An entropy bound for a polygonal well

(a) A particle in the plane has H = −∇² + N² (ħ²/2m = 1), where N = max[2y − 3x, −2x − y, 2x − 3y, 2x, 2y − x]. Enclose its lowest energy E₀.
(b) As in (a), with N = max[2x − 3y, 4x − y, 2y − x, 2y − 3x, −2x − y].
(c) As in (a), with N = max[2x − 3y, 6x − y, 2y − x, 2y − 3x, −2x − y].

Bounds are rounded outwards (lower ones down, upper ones up). Percentage gaps come from the rounded numbers as printed.

(a) Cut the polygon N ≤ 1 into triangles from the origin. The polygon's sides are
  2y − 3x = 1 from (0, 1/2) to (−3/7, −1/7): area 3/28, |∇N|² = 13
  −2x − y = 1 from (−3/7, −1/7) to (−1/4, −1/2): area 5/56, |∇N|² = 5
  2x − 3y = 1 from (−1/4, −1/2) to (1/2, 0): area 1/8, |∇N|² = 13
  2x = 1 from (1/2, 0) to (1/2, 3/4): area 3/16, |∇N|² = 4
  2y − x = 1 from (1/2, 3/4) to (0, 1/2): area 1/8, |∇N|² = 5
So its area is A = 3/28 + 5/56 + 1/8 + 3/16 + 1/8 = 71/112, and |∇N|² has the mean μ = (39/28 + 25/56 + 13/8 + 3/4 + 5/8)/(71/112) = 542/71.

The logarithmic Sobolev inequality and Gibbs's principle give βE₀ ≥ 2 + ln(πβ/Z) for every β > 0, where Z = ∫exp(−βN²) = A/β. The best β makes the right side 2. The logarithmic Sobolev bound is E₀ ≥ 2√(π/A) = 2√(112π/71) = 8√497·√π/71 > 4.45.

The state exp(−aN²/2) has the energy μa + 1/a. The best width of the trial state gives E₀ ≤ 2√μ = 2√(542/71) = 2√38482/71 < 5.53.

So 4.45 ≤ E₀ ≤ 5.53, a gap of 20% of the upper bound. A grid gives about 4.82 (uncertified).

(b) The polygon's sides are
  2x − 3y = 1 from (−1/4, −1/2) to (1/5, −1/5): area 3/40, |∇N|² = 13
  4x − y = 1 from (1/5, −1/5) to (3/7, 5/7): area 4/35, |∇N|² = 17
  2y − x = 1 from (3/7, 5/7) to (0, 1/2): area 3/28, |∇N|² = 5
  2y − 3x = 1 from (0, 1/2) to (−3/7, −1/7): area 3/28, |∇N|² = 13
  −2x − y = 1 from (−3/7, −1/7) to (−1/4, −1/2): area 5/56, |∇N|² = 5
So its area is A = 3/40 + 4/35 + 3/28 + 3/28 + 5/56 = 69/140, and |∇N|² has the mean μ = (39/40 + 68/35 + 15/28 + 39/28 + 25/56)/(69/140) = 247/23.

The logarithmic Sobolev bound is E₀ ≥ 2√(π/A) = 2√(140π/69) = 4√2415·√π/69 > 5.04.

The best width of the trial state gives E₀ ≤ 2√μ = 2√(247/23) = 2√5681/23 < 6.56.

So 5.04 ≤ E₀ ≤ 6.56, a gap of 23% of the upper bound. A grid gives about 5.58 (uncertified).

(c) The polygon's sides are
  2x − 3y = 1 from (−1/4, −1/2) to (1/8, −1/4): area 1/16, |∇N|² = 13
  6x − y = 1 from (1/8, −1/4) to (3/11, 7/11): area 13/176, |∇N|² = 37
  2y − x = 1 from (3/11, 7/11) to (0, 1/2): area 3/44, |∇N|² = 5
  2y − 3x = 1 from (0, 1/2) to (−3/7, −1/7): area 3/28, |∇N|² = 13
  −2x − y = 1 from (−3/7, −1/7) to (−1/4, −1/2): area 5/56, |∇N|² = 5
So its area is A = 1/16 + 13/176 + 3/44 + 3/28 + 5/56 = 247/616, and |∇N|² has the mean μ = (13/16 + 481/176 + 15/44 + 39/28 + 25/56)/(247/616) = 3527/247.

The logarithmic Sobolev bound is E₀ ≥ 2√(π/A) = 2√(616π/247) = 4√38038·√π/247 > 5.59.

The best width of the trial state gives E₀ ≤ 2√μ = 2√(3527/247) = 2√871169/247 < 7.56.

So 5.59 ≤ E₀ ≤ 7.56, a gap of 26% of the upper bound. A grid gives about 6.25 (uncertified).